A lower bound worked in full for FPP, (3e, 3o)

The model geometry is Cs, with these bond lengths in Å: P1–F 1.63; P1–P2 2.01. Angle: P2–P1–F 107°. H is the Coulomb Hamiltonian of 3 electrons in the 3 natural orbitals of a ²A′ CASSCF/cc-pVDZ solution, with 18 inner orbitals (15 a′, 3 a″) kept full.

Orbitals (Cs labels; main atomic weights):
1 (a″): π(P1–P2); P2 3p 52%, P1 3p 45%
2 (a′): P2 3p
3 (a″): π*(P1–P2); P1 3p 50%, P2 3p 48%

With E_pq = Σ_σ a†_pσ a_qσ, and leaving out the constant energy of the nuclei and inner orbitals, H = Σ h_pq E_pq + ½ Σ (pq|rs)(E_pq E_rs − δ_qr E_ps). The integrals below, rounded to whole millihartrees (mEh), define this finite model, whose lower bounds say nothing about the continuum. Those not related to them by permutation symmetry are zero.
h₁₁ = −1016, h₂₂ = −998, h₃₃ = −829, h₁₃ = 67
(11|11) = 347, (22|22) = 403, (33|33) = 342, (11|22) = 312, (11|33) = 335, (22|33) = 305
(12|12) = 14, (13|13) = 98, (23|23) = 12
(11|13) = −4, (12|23) = −10, (13|22) = −65, (13|33) = 3

Enclose its lowest doublet energy E by a trial state and a certificate short enough to check.

Energy bounds are rounded outwards (lower ones down, upper ones up), and floors on eigenvalues and the certificate's constant are rounded down. Gaps come from the printed energies.

The determinant Φ with occupations |210⟩ has E₀ = 2h₁₁ + h₂₂ + (11|11) + 2(11|22) − (12|12) = −2073. These orthogonal functions have its spin:
E₃₁²Φ/2, with coupling to Φ (13|13) = 98, lies −2h₁₁ + 2h₃₃ − (11|11) + (33|33) − 2(11|22) + 2(22|33) + (12|12) − (23|23) = 357 above it
E₂₁E₃₂Φ, with squared norm 2 and coupling to Φ −h₁₃ − (11|13) + 2(12|23) − (13|22) = −18
On Φ and these, H − E₀ has the lower triangle [0; 98, 357; −18, 5, 282]. The coefficients 1, −0.26, 0.06 give E ≤ −2073 − 28.1276/1.0748 ≤ −2099.17. Full CI, which is numerically exact, gives E ≤ −2099.928, so the correlation energy E₀ − E is 26.928 mEh.

On 3 electrons, H is a sum over pairs of K = (h + h′)/2 + v, where h and h′ act on the pair's two electrons and v is their repulsion. A doublet has on average 1.5 singlet and 1.5 triplet pairs. Each costs at least K's lowest eigenvalue for its spin (the D condition). The normalized pair 11 has 2×(−1016)/2 + 347 = −669.0, and 12 has (−1016 − 998)/2 + 312 ± 14. Here are K's blocks, as rounded lower triangles, each with a floor on its eigenvalues that was proved by exact elimination.
Singlet 11, 13, 22, 33: [−669.0; 41.7, −489.5; 14.0, −14.1, −595.0; 98.0, 51.6, 12.0, −487.0] ≥ −714.1
Singlet 12, 23: [−681.0; −41.5, −596.5] ≥ −698.0
Triplet 12, 23: [−709.0; 21.5, −620.5] ≥ −714.0
Triplet 13: −685.5
So E ≥ −1.5×714.1 − 1.5×714.0 ≥ −2142.2, a gap of 157% of the correlation energy.

Holes give the Q condition. The full shell has the Fock elements F₁₁ = −1016 + 347 + 2×312 − 14 + 2×335 − 98 = 513, F₂₂ = −998 + 403 + 2×312 − 14 + 2×305 − 12 = 613, F₃₃ = −829 + 342 + 2×335 − 98 + 2×305 − 12 = 683 and F₁₃ = −54, and the energy tr(h + F) = −1034. Its 3 holes have −F for h and the same repulsion, and form 1.5 singlet and 1.5 triplet pairs.
Singlet 11, 13, 22, 33: [−166.0; 32.5, −165.0; 14.0, −14.1, −210.0; 98.0, 42.4, 12.0, −341.0] ≥ −388.2
Singlet 12, 23: [−237.0; −48.0, −331.0] ≥ −351.2
Triplet 12, 23: [−265.0; 28.0, −355.0] ≥ −363.0
Triplet 13: −361.0
So E ≥ −1034 − 1.5×388.2 − 1.5×363.0 = −2160.8, a gap of 226%.

Subtracting squares first does better. Let γ_pq = ⟨E_pq⟩ and Γ_pq,rs = Σ_στ ⟨a†_pσ a†_qτ a_sτ a_rσ⟩ = Γ_qp,sr = Γ_rs,pq in a real state, so that ⟨H⟩ = Σ h_pq γ_pq + ½ Σ (pr|qs) Γ_pq,rs. ‖B‖² is ⟨B†B⟩ summed over any spin components, P†_pq = a†_p↑a†_q↓ + a†_q↑a†_p↓ (one term if p = q), and σ_pq = a†_p σ a_q with Pauli's matrices.
s₁ = ‖P†₁₃ + 0.85P†₁₁ + 0.23P†₃₃‖² = 2.7754 − 1.7225γ₁₁ − 1.0529γ₃₃ − 2.16γ₁₃ + 0.36125Γ₁₁,₁₁ + Γ₁₃,₁₃ + Γ₁₃,₃₁ + 0.02645Γ₃₃,₃₃ + 1.7Γ₁₁,₁₃ + 0.1955Γ₁₁,₃₃ + 0.46Γ₁₃,₃₃
s₂ = ‖σ₁₃ − 0.25σ₃₁ + 0.12σ₂₂ − 0.12σ₁₁‖² = 0.2307γ₁₁ + 0.0432γ₂₂ + 3γ₃₃ − 0.72γ₁₃ − 0.0432Γ₁₁,₁₁ + 0.0288Γ₁₂,₁₂ + 0.0576Γ₁₂,₂₁ − 2.125Γ₁₃,₁₃ − 1.0625Γ₁₃,₃₁ − 0.0432Γ₂₂,₂₂ + 0.54Γ₁₁,₁₃ + 1.5Γ₁₁,₃₃ − 0.36Γ₁₂,₂₃ − 0.18Γ₁₂,₃₂
s₃ = ‖P†₂₂ + 0.36P†₁₁ + 0.1P†₃₃‖² = 1.1396 − 0.1296γ₁₁ − γ₂₂ − 0.01γ₃₃ + 0.0648Γ₁₁,₁₁ + 0.5Γ₂₂,₂₂ + 0.005Γ₃₃,₃₃ + 0.36Γ₁₁,₂₂ + 0.036Γ₁₁,₃₃ + 0.1Γ₂₂,₃₃

In ⟨H⟩ − 30.9s₁ − 53.3s₂ − 29.3s₃, these coefficients change:
constant: −2.7754×30.9 − 1.1396×29.3 ≥ −119.16
γ₁₁: −1016 + 1.7225×30.9 − 0.2307×53.3 + 0.1296×29.3 ≈ −971.27
γ₂₂: −998 − 0.0432×53.3 + 29.3 ≈ −971
γ₃₃: −829 + 1.0529×30.9 − 3×53.3 + 0.01×29.3 ≈ −956.07
γ₁₃: 134 + 2.16×30.9 + 0.72×53.3 = 239.12
Γ₁₁,₁₁: 173.5 − 0.36125×30.9 + 0.0432×53.3 − 0.0648×29.3 ≈ 162.74
Γ₁₂,₁₂: 312 − 0.0288×53.3 ≈ 310.46
Γ₁₂,₂₁: 14 − 0.0576×53.3 ≈ 10.93
Γ₁₃,₁₃: 335 − 30.9 + 2.125×53.3 ≈ 417.36
Γ₁₃,₃₁: 98 − 30.9 + 1.0625×53.3 ≈ 123.73
Γ₂₂,₂₂: 201.5 + 0.0432×53.3 − 0.5×29.3 ≈ 189.15
Γ₃₃,₃₃: 171 − 0.02645×30.9 − 0.005×29.3 ≈ 170.04
Γ₁₁,₁₃: −8 − 1.7×30.9 − 0.54×53.3 ≈ −89.31
Γ₁₁,₂₂: 14 − 0.36×29.3 ≈ 3.45
Γ₁₁,₃₃: 98 − 0.1955×30.9 − 1.5×53.3 − 0.036×29.3 ≈ 10.95
Γ₁₂,₂₃: −20 + 0.36×53.3 ≈ −0.81
Γ₁₂,₃₂: −130 + 0.18×53.3 ≈ −120.41
Γ₁₃,₃₃: 6 − 0.46×30.9 ≈ −8.21
Γ₂₂,₃₃: 12 − 0.1×29.3 = 9.07
Sharing each, unrounded, among its equal moments gives new integrals, and a new K.
Singlet 11, 13, 22, 33: [−645.79; 21.39, −422.58; 3.45, −14.14, −592.70; 10.95, 78.73, 9.07, −616.00] ≥ −649.95
Singlet 12, 23: [−649.74; −0.83, −646.54] ≥ −649.95
Triplet 12, 23: [−671.60; 0.02, −670.54] ≥ −671.61
Triplet 13: at least −670.05
So E ≥ −119.16 − 1.5×649.95 − 1.5×671.61 = −2101.50, a gap of 5.8%, and with the short trial state −2101.50 ≤ E ≤ −2099.17.

What each square buys, with the weights optimized afresh each time:
square | E ≥ with those up to it | E ≥ with all but it
s₁ | −2122.8 | −2125.5
s₂ | −2108.8 | −2122.8
s₃ | −2101.5 | −2108.8

A semidefinite program over all squares of aa, a†a† and a†a (DQG) certifies −2100.586 (a gap of 2.4%, in 0.05 s). Adding T1 and T2′, the sums of two squares of cubic operators whose three-electron terms cancel, gives −2099.929 (exact but for rounding).